A bound from hypervirial identities for a quartic-plus-sextic potential on the line

(a) A particle on the line has H = −d²/dx² + V with V = x⁶/4 + 9x⁴ (ħ²/2m = 1). E₀ is its lowest energy. Bound E₀ from below using only the relations between the moments of an eigenstate.
(b) As in (a), with V = 2x⁶ + 9x⁴.
(c) As in (a), with V = 4x⁶ + 9x⁴.

Bounds are rounded outwards (lower ones down, upper ones up). Gaps and percentages come from the rounded numbers as printed.

(a) The ground state has no node, so work among even states. By symmetry all formulas are written for x > 0.

In an eigenstate the commutator of H with xⁿ⁺¹ d/dx averages to zero. Eliminating ψ′² by the equation of motion leaves E⟨xⁿ⟩ = ⟨xⁿV + xⁿ⁺¹V′/(2n + 2)⟩ − (n(n − 1)/4)⟨xⁿ⁻²⟩. A combination of these reads E⟨w⟩ = ⟨wU⟩, and if its weight w(x) is positive then E ≥ inf U.

Here
  n = 0: E = ⟨x⁶ + 27x⁴⟩
  n = 2: E⟨x²⟩ = ⟨x⁸/2 + 15x⁶ − 1/2⟩
  n = 4: E⟨x⁴⟩ = ⟨2x¹⁰/5 + 63x⁸/5 − 3x²⟩
The weight w = x⁴ − 23x²/20 + 7/20 = (x² − 23/40)² + 31/1600 gives wU = 2x¹⁰/5 + 481x⁸/40 − 169x⁶/10 + 189x⁴/20 − 3x² + 23/40, and
  (20x⁴ − 23x² + 7)(U − 11/8) = 8x¹⁰ + 481x⁸/2 − 338x⁶ + 323x⁴/2 − 227x²/8 + 15/8 = (x² − 1/6)²[(x² − 1/2)²(8x² + 1315/6) + 32(x² − 5/8)² + 5/24] + 329x⁴/216 + 137x²/108 ≥ 0
so E₀ ≥ 11/8 = 1.375.

Upper bound. The mean energy of any trial state is at least E₀. The state ψ = e^(−ax²/2) has ⟨xⁿ⁺²⟩/⟨xⁿ⟩ = (n + 1)/(2a), and kinetic energy a/2. So ⟨H⟩ = a/2 + 15/(32a³) + 27/(4a²), which has a minimum near a = 3.03, and a = 3 gives E₀ ≤ 3/2 + 5/288 + 3/4 = 653/288 < 2.268.

A more flexible state does better. Take ψ = (1 + x²)φ with φ = e^(−9x²/4), so that ψ′/φ = −9x³/2 − 5x/2. Averaging over the normalized φ², ⟨xⁿ⁺²⟩/⟨xⁿ⟩ = (n + 1)/9, so ⟨x²⟩ = 1/9, ⟨x⁴⟩ = 1/27, ⟨x⁶⟩ = 5/243, ⟨x⁸⟩ = 35/2187 and ⟨x¹⁰⟩ = 35/2187. Then
  norm = ⟨x⁴ + 2x² + 1⟩ = 1/27 + 2/9 + 1 = 34/27
  kinetic = ⟨81x⁶/4 + 45x⁴/2 + 25x²/4⟩ = 5/12 + 5/6 + 25/36 = 35/18
  potential = ⟨x¹⁰/4 + 19x⁸/2 + 73x⁶/4 + 9x⁴⟩ = 35/8748 + 665/4374 + 365/972 + 1/3 = 1261/1458
and E₀ ≤ (35/18 + 1261/1458)/(34/27) = 1024/459 < 2.231.

So 1.375 ≤ E₀ ≤ 2.231, a gap of 39% of the zero-point energy. Numerically (uncertified) E₀ ≈ 2.2201. On the same scale the lower bound misses it by 38%, and the upper bounds 2.268 and 2.231 by 2.2% and 0.49%.

(b) Here
  n = 0: E = ⟨8x⁶ + 27x⁴⟩
  n = 2: E⟨x²⟩ = ⟨4x⁸ + 15x⁶ − 1/2⟩
  n = 4: E⟨x⁴⟩ = ⟨16x¹⁰/5 + 63x⁸/5 − 3x²⟩
The weight w = x⁴ − 9x²/8 + 1/3 = (x² − 9/16)² + 13/768 gives wU = 16x¹⁰/5 + 81x⁸/10 − 341x⁶/24 + 9x⁴ − 3x² + 9/16, and
  (24x⁴ − 27x² + 8)(U − 7/5) = 384x¹⁰/5 + 972x⁸/5 − 341x⁶ + 912x⁴/5 − 171x²/5 + 23/10 = (x² − 1/6)²[(x² − 1/2)²(384x²/5 + 1484/5) + 39x²/5 + 43/5] + 32x⁴/9 + 161x²/180 ≥ 0
so E₀ ≥ 7/5 = 1.4.

Upper bound. The state ψ = e^(−ax²/2) has ⟨xⁿ⁺²⟩/⟨xⁿ⟩ = (n + 1)/(2a), and kinetic energy a/2. So ⟨H⟩ = a/2 + 15/(4a³) + 27/(4a²), which has a minimum near a = 3.24, and a = 3 gives E₀ ≤ 3/2 + 5/36 + 3/4 = 43/18 < 2.389.

A more flexible state does better. Take ψ = (1 + 5x²/3)φ with φ = e^(−5x²/2), so that ψ′/φ = −25x³/3 − 5x/3. Averaging over the normalized φ², ⟨xⁿ⁺²⟩/⟨xⁿ⟩ = (n + 1)/10, so ⟨x²⟩ = 1/10, ⟨x⁴⟩ = 3/100, ⟨x⁶⟩ = 3/200, ⟨x⁸⟩ = 21/2000 and ⟨x¹⁰⟩ = 189/20000. Then
  norm = ⟨25x⁴/9 + 10x²/3 + 1⟩ = 1/12 + 1/3 + 1 = 17/12
  kinetic = ⟨625x⁶/9 + 250x⁴/9 + 25x²/9⟩ = 25/24 + 5/6 + 5/18 = 155/72
  potential = ⟨50x¹⁰/9 + 95x⁸/3 + 32x⁶ + 9x⁴⟩ = 21/400 + 133/400 + 12/25 + 27/100 = 227/200
and E₀ ≤ (155/72 + 227/200)/(17/12) = 2959/1275 < 2.321.

So 1.400 ≤ E₀ ≤ 2.321, a gap of 40% of the zero-point energy. Numerically (uncertified) E₀ ≈ 2.3110. On the same scale the lower bound misses it by 39%, and the upper bounds 2.389 and 2.321 by 3.4% and 0.43%.

(c) Here
  n = 0: E = ⟨16x⁶ + 27x⁴⟩
  n = 2: E⟨x²⟩ = ⟨8x⁸ + 15x⁶ − 1/2⟩
  n = 4: E⟨x⁴⟩ = ⟨32x¹⁰/5 + 63x⁸/5 − 3x²⟩
The weight w = x⁴ − 19x²/16 + 3/8 = (x² − 19/32)² + 23/1024 gives wU = 32x¹⁰/5 + 31x⁸/10 − 189x⁶/16 + 81x⁴/8 − 3x² + 19/32, and
  (16x⁴ − 19x² + 6)(U − 4/3) = 512x¹⁰/5 + 248x⁸/5 − 189x⁶ + 422x⁴/3 − 68x²/3 + 3/2 = (x² − 1/8)²[(x² − 2/3)²(512x²/5 + 3176/15) + 65x² + 256/135] + 13x⁴/24 + 3857x²/960 ≥ 0
so E₀ ≥ 4/3 > 1.333.

Add
  n = 6: E⟨x⁶⟩ = ⟨40x¹²/7 + 81x¹⁰/7 − 15x⁴/2⟩
The weight w = x⁶ + 11x⁴/3 − 16x²/3 + 5/3 = (x² − 3/5)²(x² + 57/20) + (121/60)(x² − 31/55)² gives wU = 40x¹²/7 + 3679x¹⁰/105 + 53x⁸/15 − 160x⁶/3 + 75x⁴/2 − 11x² + 8/3, and
  (3x⁶ + 11x⁴ − 16x² + 5)(U − 3/2) = 120x¹²/7 + 3679x¹⁰/35 + 53x⁸/5 − 329x⁶/2 + 96x⁴ − 9x² + 1/2 = (x² − 2/3)²[(2025/32)(x² − 2/15)² + 120x⁸/7 + 4479x⁶/35 + 1593x⁴/16] + 36173x⁸/3360 + 2651x⁶/210 ≥ 0
so E₀ ≥ 3/2 = 1.5.

Upper bound. The state ψ = e^(−ax²/2) has ⟨xⁿ⁺²⟩/⟨xⁿ⟩ = (n + 1)/(2a), and kinetic energy a/2. So ⟨H⟩ = a/2 + 15/(2a³) + 27/(4a²), which has a minimum near a = 3.42, and a = 7/2 gives E₀ ≤ 7/4 + 60/343 + 27/49 = 3397/1372 < 2.476.

A more flexible state does better. Take ψ = (1 + 4x²/3)φ with φ = e^(−5x²/2), so that ψ′/φ = −20x³/3 − 7x/3. Averaging over the normalized φ², ⟨xⁿ⁺²⟩/⟨xⁿ⟩ = (n + 1)/10, so ⟨x²⟩ = 1/10, ⟨x⁴⟩ = 3/100, ⟨x⁶⟩ = 3/200, ⟨x⁸⟩ = 21/2000 and ⟨x¹⁰⟩ = 189/20000. Then
  norm = ⟨16x⁴/9 + 8x²/3 + 1⟩ = 4/75 + 4/15 + 1 = 33/25
  kinetic = ⟨400x⁶/9 + 280x⁴/9 + 49x²/9⟩ = 2/3 + 14/15 + 49/90 = 193/90
  potential = ⟨64x¹⁰/9 + 80x⁸/3 + 28x⁶ + 9x⁴⟩ = 42/625 + 7/25 + 21/50 + 27/100 = 2593/2500
and E₀ ≤ (193/90 + 2593/2500)/(33/25) = 71587/29700 < 2.411.

So 1.500 ≤ E₀ ≤ 2.411, a gap of 38% of the zero-point energy. Numerically (uncertified) E₀ ≈ 2.3988. On the same scale the lower bounds 1.333 and 1.500 miss it by 44% and 37%, and the upper bounds 2.476 and 2.411 by 3.2% and 0.51%.